A renormalized lower bound for a spin-½ chain with XXZ and XZ terms

Each site n ∈ ℤ has a spin ½, with Pauli matrices Xₙ, Yₙ, Zₙ, and

H = Σₙ [−XₙXₙ₊₁Zₙ₊₂ + 0.5 XₙZₙ₊₁].

Bound the ground-state energy per site, e, by consistent marginals that a matrix-product tensor compresses.

Bounds are rounded outwards (lower ones down, upper ones up). Gaps come from the printed numbers.

Take the matrix-product state with A(↑) = [[9, −2], [2, 1]] and A(↓) = [[−5, −4], [4, −2]]. On the entries 11, 12, 22 of a symmetric M, its transfer map M → ΣAMAᵀ is [[106, 4, 20], [−2, −1, 6], [20, −12, 5]], with leading eigenvalue 109.80. Contracting with the left and right fixed points [[0.839, 0.006], [0.006, 0.161]] and [[0.839, −0.006], [−0.006, 0.161]] (shown rounded) gives ⟨XₙXₙ₊₁Zₙ₊₂⟩ = 0.4488 and ⟨XₙZₙ₊₁⟩ = −0.5428, so e ≤ −0.7202. Bond dimension χ = 48 gives e ≤ −0.74001. The best product state found has −0.62490, which puts the correlation energy at about 0.11511. Gaps to −0.74001, in brackets below, are fractions of that.

Minimizing the energy over density matrices of a window whose left and right marginals agree gives e ≥ −1.108 on 3 sites (320%), −0.806 on 4 (57%), −0.762 on 5 (19%), −0.762 on 6 (19%) and −0.7435 on 7 (3.0%), the last in 2 s.

Beyond six sites, keep only ω = (1⊗W⊗1)ρ(1⊗W⊗1)ᵀ, of side 4χ², where W sends the inner spins to the product of their matrices: ↑↑ → [[77, −20], [20, −3]], ↑↓ → [[−53, −32], [−6, −10]], ↓↑ → [[−53, 6], [32, −10]], ↓↓ → [[9, 28], [−28, −12]], and so on. If R and L multiply in one more spin's matrix on the right and on the left, the next length's ω′ ⪰ 0 has tr_right ω′ = (1⊗R)ω(1⊗R)ᵀ and tr_left ω′ = (L⊗1)ω(L⊗1)ᵀ. The true state meets all these conditions whatever the tensor, so each entry below is a lower bound on e. A column ends when it stalls, closes the gap or grows costly.

sites | side of ρ | the tensor above | a χ = 3 tensor with energy −0.7379 | a χ = 4 tensor with energy −0.7389
8 | 256 | −0.7465 (5.6%), 0.2 s | −0.7437 (3.2%), 0.5 s | −0.7427 (2.3%), 3 s
12 | 4096 | −0.7464 (5.6%), 0.2 s | −0.7426 (2.3%), 1 s | −0.74100 (0.86%), 14 s
16 | 65536 | not run | −0.7425 (2.2%), 2 s | −0.74080 (0.69%), 28 s
24 | 2²⁴ | not run | −0.7425 (2.2%), 4 s | −0.74080 (0.69%), 48 s

Compression leaves a gap of 0.00079 at best in this table, 4.4 times smaller than the 0.00349 of seven full sites. A random χ = 2 tensor gives −0.761 (18%) on 12 sites. Altogether −0.74080 ≤ e ≤ −0.74001. The lower bound comes from the table's entry for 24 sites and χ = 4, and the upper from the state with χ = 48, by separate certificates that are not printed.

uncertified mean | optimum on 24 sites, χ = 4 | a trial state of large χ
XₙXₙ₊₁Zₙ₊₂ | 0.4771 | 0.4746
XₙZₙ₊₁ | −0.5275 | −0.5309